Replacing the long-range repulsion in an eight-dot piece of the triangular lattice by a short-range lower bound

The dots, with one orbital each, lie on a triangular grid:

 1   2
   3   4   5   6
         7   8

The 12 nearest-neighbour bonds are 1–2–3–4–5–6, 7–8, 1–3, 2–4, 4–7, 5–7, 5–8 and 6–8. The Hamiltonian is H = −t Σ hᵢⱼ + U Σ nᵢ↑nᵢ↓ + Σ Vᵢⱼnᵢnⱼ, where hᵢⱼ = Σσ (c†ᵢσ cⱼσ + h.c.) hops along a bond. Here t = 1 and U = 8, so energies are in units of t. The last sum has each pair of dots once. At r spacings apart, Vᵢⱼ is 4/r rounded to 0.01.

E₀ is the lowest energy of this finite extended Hubbard model with nine electrons. How much of the repulsion can a short-range model keep, while staying below it as an operator?

Bounds are rounded outwards (lower ones down, upper ones up), and the uniform repulsion W is rounded down. Errors come from the printed numbers.

Up to one-body terms the repulsion is ½Σᵢⱼ Vᵢⱼnᵢnⱼ, with Vᵢᵢ = U. Its rows are:
dot 1: 8.00, 4.00, 4.00, 2.31, 1.51, 1.11, 1.51, 1.15
dot 2: 4.00, 8.00, 4.00, 4.00, 2.31, 1.51, 2.00, 1.51
dot 3: 4.00, 4.00, 8.00, 4.00, 2.00, 1.33, 2.31, 1.51
dot 4: 2.31, 4.00, 4.00, 8.00, 4.00, 2.00, 4.00, 2.31
dot 5: 1.51, 2.31, 2.00, 4.00, 8.00, 4.00, 4.00, 4.00
dot 6: 1.11, 1.51, 1.33, 2.00, 4.00, 8.00, 2.31, 4.00
dot 7: 1.51, 2.00, 2.31, 4.00, 4.00, 2.31, 8.00, 4.00
dot 8: 1.15, 1.51, 1.51, 2.31, 4.00, 4.00, 4.00, 8.00

Put xᵢ = nᵢ − ρᵢ, with ρ = (1.96, 0.92, 0.93, 0.61, 0.47, 1.81, 1.17, 1.13) rounded from the density of H's numerical ground state, so that Σxᵢ = 0; all eigenvalues below are on such neutral vectors. If V − W is positive semidefinite on them, dropping ½x·(V − W)x can only lower the energy. This is Onsager's argument, and it leaves the repulsion W and a one-body potential. The simpler model's ground state, tried in the full H, also gives an upper bound. A uniform on-site W can be as large as V's least eigenvalue, 2.580, whose charge pattern is (0.28, −0.31, −0.31, 0.68, −0.33, 0.03, −0.30, 0.26). With W = 2.58, the dropped term's mean in H's numerical ground state is spread over V's eigenvectors as follows.

eigenvalue v | ⟨x²⟩ along it | ½(v − 2.58)⟨x²⟩
2.580 | 0.3660 | 0.000
3.101 | 0.3566 | 0.093
3.717 | 0.1953 | 0.111
3.998 | 0.3013 | 0.214
4.922 | 0.2656 | 0.311
6.566 | 0.1623 | 0.323
11.944 | 0.0696 | 0.326

A small semidefinite program then chooses, for each of two ranges, a W that is positive semidefinite on neutral vectors and makes that mean nearly least, and V − W ⪰ 0 is checked exactly after rounding. The table has each entry where some W isn't 0.

dot or pair | V | W on-site | W up to one bond
1 | 8.00 | 0.53 | 4.01
2 | 8.00 | 3.72 | 5.89
3 | 8.00 | 3.66 | 6.50
4 | 8.00 | 2.20 | 5.13
5 | 8.00 | 2.85 | 4.82
6 | 8.00 | 3.39 | 6.60
7 | 8.00 | 3.27 | 4.29
8 | 8.00 | 2.34 | 6.06
1–2 | 4.00 | 0 | 1.96
1–3 | 4.00 | 0 | 2.31
2–3 | 4.00 | 0 | 2.54
2–4 | 4.00 | 0 | 1.84
3–4 | 4.00 | 0 | 1.89
4–5 | 4.00 | 0 | 1.23
4–7 | 4.00 | 0 | 0.98
5–6 | 4.00 | 0 | 1.79
5–7 | 4.00 | 0 | 0.85
5–8 | 4.00 | 0 | 1.57
6–8 | 4.00 | 0 | 2.46
7–8 | 4.00 | 0 | 1.29

Each interacting model's energy is certified by Cholesky factorization in every spin sector, in about 2.0 s. The best determinant found gives 93.349, which is 0.559 above the last row's upper bound. Errors are measured from that bound, as shares of this correlation energy.

W | largest eigenvalue of V − W | dropped term's mean in H's state | Σ⟨nᵢ↑nᵢ↓⟩ in the simpler model | E₀ ≥ | E₀ ≤ | lower bound's error
none (Hartree) | 11.94 | 3.592 | 2.52 | 86.062 | 101.668 | 1204%
uniform on-site | 9.36 | 1.378 | 2.27 | 91.041 | 93.668 | 313%
on-site | 9.49 | 1.047 | 2.17 | 90.849 | 95.149 | 347%
up to one bond | 3.19 | 0.234 | 2.24 | 92.501 | 93.112 | 52%
all of V | 0.00 | 0.000 | 2.40 | 92.789 | 92.790 | –

A lower bound loses the dropped mean plus whatever the simpler model gains by relaxing: in the row “on-site”, 1.047 + 0.894 = 1.941. Cutting V off in the fluctuations x, while keeping the one-body potential, isn't safe. Taking U alone or U and the bonds' Vᵢⱼ as W leaves least eigenvalues of −5.42 and −5.49 in V − W, and gives energies of about 95.366 and 92.867, both above E₀.